Anticommutation bounds for Ising bonds with mixed axes in a field on a polyhedron of 8 triangles and 6 quadrilaterals

With Pauli matrices X, Y, Z on 12 sites, H is the sum of
−2XᵢXⱼ on i–j = 1–2, 1–3, 2–3, 4–5, 4–6, 4–8, 4–9, 5–6, 5–7, 5–8, 6–7, 6–9, 7–11, 8–12, 9–10
−ZᵢZⱼ on i–j = 1–6, 2–5, 3–4, 7–8, 7–9, 8–9, 10–11, 10–12, 11–12
−2Zᵢ on every site
Bound its lowest eigenvalue E₀.

Bounds, including those on the stars' eigenvalues, are rounded outwards (lower ones down, upper ones up). Percentages come from the printed bounds.

The 36 terms alone give E₀ ≥ −27×2 − 9×1 = −63. If strings P anticommute in pairs, (Σ cP)² = Σ c². Split H into such groups, and add up their minima:
  −2X₁X₂ − 2Z₂ ≥ −√8
  −2X₁X₃ − 2Z₁ ≥ −√8
  −2X₂X₃ − 2Z₃ ≥ −√8
  −2X₄X₅ − 2Z₄ ≥ −√8
  −2X₄X₆ − Z₁Z₆ ≥ −√5
  −2X₄X₈ − 2Z₈ ≥ −√8
  −2X₄X₉ − 2Z₉ ≥ −√8
  −2X₅X₆ − 2Z₅ ≥ −√8
  −2X₅X₇ − Z₂Z₅ ≥ −√5
  −2X₅X₈ − Z₈Z₉ ≥ −√5
  −2X₆X₇ − 2Z₇ ≥ −√8
  −2X₆X₉ − 2Z₆ ≥ −√8
  −2X₇X₁₁ − 2Z₁₁ ≥ −√8
  −2X₈X₁₂ − 2Z₁₂ ≥ −√8
  −2X₉X₁₀ − 2Z₁₀ ≥ −√8
  the 6 terms left, one by one, ≥ −6
So E₀ ≥ −12×√8 − 3×√5 − 6×1 ≥ −46.650.

Halving some terms between two groups does better:
  −2X₁X₂ − 2Z₁ ≥ −√8
  −2X₁X₃ − 2Z₃ ≥ −√8
  −2X₂X₃ − 2Z₂ ≥ −√8
  −X₄X₅ − Z₂Z₅ ≥ −√2
  −X₄X₅ − Z₃Z₄ ≥ −√2
  −2X₄X₆ − 2Z₄ ≥ −√8
  −2X₄X₈ − 2Z₈ ≥ −√8
  −2X₄X₉ − 2Z₉ ≥ −√8
  −2X₅X₆ − 2Z₆ ≥ −√8
  −2X₅X₇ − 2Z₅ ≥ −√8
  −X₅X₈ − Z₇Z₈ ≥ −√2
  −X₅X₈ − Z₈Z₉ ≥ −√2
  −2X₆X₇ − 2Z₇ ≥ −√8
  −X₆X₉ − Z₁Z₆ ≥ −√2
  −X₆X₉ − Z₇Z₉ ≥ −√2
  −X₇X₁₁ − Z₁₁Z₁₂ ≥ −√2
  −X₇X₁₁ − 2Z₁₁ ≥ −√5
  −X₈X₁₂ − Z₁₀Z₁₂ ≥ −√2
  −X₈X₁₂ − 2Z₁₂ ≥ −√5
  −X₉X₁₀ − Z₁₀Z₁₁ ≥ −√2
  −X₉X₁₀ − 2Z₁₀ ≥ −√5
So E₀ ≥ −9×√8 − 9×√2 − 3×√5 ≥ −44.892.

Or split H into stars, each with the field on a site and half of each of its bonds. Their lowest eigenvalues are at least −3.202 for {1,2,3}, −4.717 for {4,5,6}, −4.243 for {7,8,9} and −3.163 for {10,11,12}, so E₀ ≥ −45.975.

From above, take a stabilizer state with Z₁ = Z₂ = Z₃ = Z₄ = Z₅ = Z₆ = Z₇ = Z₈ = Z₉ = Z₁₀ = Z₁₁ = Z₁₂ = +1. Then Z₁Z₆ = Z₁·Z₆ = +1, Z₂Z₅ = Z₂·Z₅ = +1, Z₃Z₄ = Z₃·Z₄ = +1, Z₇Z₈ = Z₇·Z₈ = +1, Z₇Z₉ = Z₇·Z₉ = +1, Z₈Z₉ = Z₈·Z₉ = +1, Z₁₀Z₁₁ = Z₁₀·Z₁₁ = +1, Z₁₀Z₁₂ = Z₁₀·Z₁₂ = +1 and Z₁₁Z₁₂ = Z₁₁·Z₁₂ = +1. The other 15 terms average 0, as each anticommutes with one of these (X₁X₂ with Z₁, X₁X₃ with Z₁, X₂X₃ with Z₂, X₄X₅ with Z₄, X₄X₆ with Z₄, X₄X₈ with Z₄, X₄X₉ with Z₄, X₅X₆ with Z₅, …). So E₀ ≤ −12×2 − 9×1 = −33.

A Lanczos vector on 4096 states certifies E₀ ≤ −40.42358. Relative to that upper bound, the groups are 11% off, the stars 14% and the stabilizer state 18%. A moment bound minimizes ⟨H⟩ requiring only ⟨O†O⟩ ≥ 0, for O in the span of 1 and:
  the 36 single Paulis (40 moments after symmetry): E₀ ≥ −45.908, 14% off
  the 36 terms, knowing only which anticommute (Lovász): E₀ ≥ −44.758, 11% off
  the terms, with their true products (119 moments): E₀ ≥ −41.876, 3.6% off
  + all strings on a site or bond (718 moments, 0.8 s): E₀ ≥ −40.469, 0.11% off
  + products of touching terms (985 moments, 2 s): E₀ ≥ −40.443, 0.048% off

Uncertified means of each type of term:
term | Lovász | last relaxation | a ground state
XX | 0.677 | 0.612 | 0.610
ZZ | 0.749 | 0.582 | 0.583
Z | 0.738 | 0.703 | 0.704